Ground state of 20 particles with the Coulomb repulsion 1/r on a spherical cap

20 identical classical particles lie on the part z ≥ −1/2 of the sphere ρ² + z² = 1 (ρ is the distance from the z axis). Each of the 190 pairs adds v = 1/r, with r the straight-line distance. Enclose the lowest energy E₀ over all configurations.

Bounds, including the cost of any other n, are rounded outwards (lower ones down, upper ones up). Gaps come from the printed bounds.

The tangent in r² at r = 1.45 gives v ≥ 1.0344 − 0.16401r² (rounded outwards). All points lie in a ball of squared radius 1, so Σ_pairs r² ≤ 400, and E₀ ≥ 130.9. A regular 20-gon at ρ = 1 has the distances 0.313, 0.618, 0.908, 1.176, 1.414, 1.618, 1.782, 1.902, 1.975, 2. Unrounded, they give v = 3.196, 1.618, 1.101, 0.8507, 0.7071, 0.6180, 0.5612, 0.5257, 0.5062, 0.5000, so E₀ ≤ 198.7.

The best of 600 numerical descents (point group C4v), with its particles grouped by place on the meridian, and with distances and energies from the unrounded positions:
particles | ρ | z | azimuths φ (°) | nearest r | Σv within
4 | 0.54 | 0.842 | 45 135 225 315 | 0.764 | 7.0897
8 | 0.95 to 0.98 | 0.18 to 0.3 | 0 45 90 135 180 225 270 315 | 0.752 | 23.0009
8 | 0.866 | −0.5 | 22 68 112 158 202 248 292 338 | 0.648 | 25.9167
Pairs between rows add 28.0648 (1 with 2), 19.3929 (1 with 3), 49.6867 (2 with 3). The total, verified and rounded up, gives E₀ ≤ 153.152.

Let K(x, x′) = Σ_m K_m(s, s′) cos m(φ − φ′), s being the place on the meridian. If each K_m is a positive semidefinite form in a few functions of s, then Σ_ij K, with i = j included, is a sum of squares. Subtracting it and sharing the one-body terms among the pairs gives E₀ ≥ 190 min [v − 2K(x, x′) + W(x) + W(x′)] with W = −K(x, x)/19. With functions adapted to the trial configuration above, a semidefinite program picks K at sampled positions, and the minimum is then bounded rigorously on small cells that cover all positions. Its dual, the relaxed optimum, is a pair distribution that no configuration need have. The table gives its (uncertified) particle count and mean z in zones cut midway between the rows above. Gaps are relative to 20a|v′(a)| = 26.6, with a = 0.752 the median nearest distance.
functions for m = 0, 1, … | relaxed optimum | lower bound | gap | seconds
4 2 1 1 | 8.12 at 0.65, 0.35 at 0.42, 11.53 at −0.5 | 140.8 | 46% | 4.2
5 3 3 2 1 | 2.05 at 0.92, 8.24 at 0.42, 9.71 at −0.5 | 150.06 | 12% | 4.4
7 5 4 4 3 2 1 1 | 4.23 at 0.81, 7.26 at 0.25, 8.51 at −0.5 | 152.703 | 1.7% | 6.0
9 7 7 6 5 5 4 3 2 2 1 | 4.09 at 0.84, 7.78 at 0.24, 8.13 at −0.5 | 153.126 | 0.098% | 8.3
12 10 10 9 8 8 7 6 6 5 4 3 2 2 | 4 at 0.84, 7.91 at 0.24, 8.09 at −0.5 | 153.130 | 0.083% | 19

A harmonic costs nothing on a thin ring where its own sum vanishes. On the trial's first row of 8, the unrounded angles give Σ_ij cos m(φ − φ′) = 0, 0, 0, 0, 0, 0, 0, 64, 0, 0, 0, 0, 0 for m = 1 to 13. Most of the best kernel's gap of 0.022 is lost in passing from sampled positions to whole cells.

The number n of particles with z > cos(9π/16) ≈ −0.195 is 12 in the trial and 11.91 in the best kernel's relaxed optimum. Once n is fixed, pairs with two, one or no particles there can have separate minima. For n = 12 a new kernel gives 66 × 0.809852 + 96 × 0.8046559 + 28 × 0.8014942 ≥ 153.139. One more kernel is made for n = 0 to 11 together and one for n = 13 to 20 together (34 s in all), and each n takes the best bound from any kernel, the earlier ones included:
n | E, at least
0 to 9 | 153.968
10 | 153.669
11 | 153.343
12 | 153.139
13 | 153.410
14 | 153.752
15 to 20 | 154.075
Every ground state thus has n = 12, and any other n costs at least 0.19 more. In all, 153.139 ≤ E₀ ≤ 153.152, a gap of 0.049% against the tangent's 84%.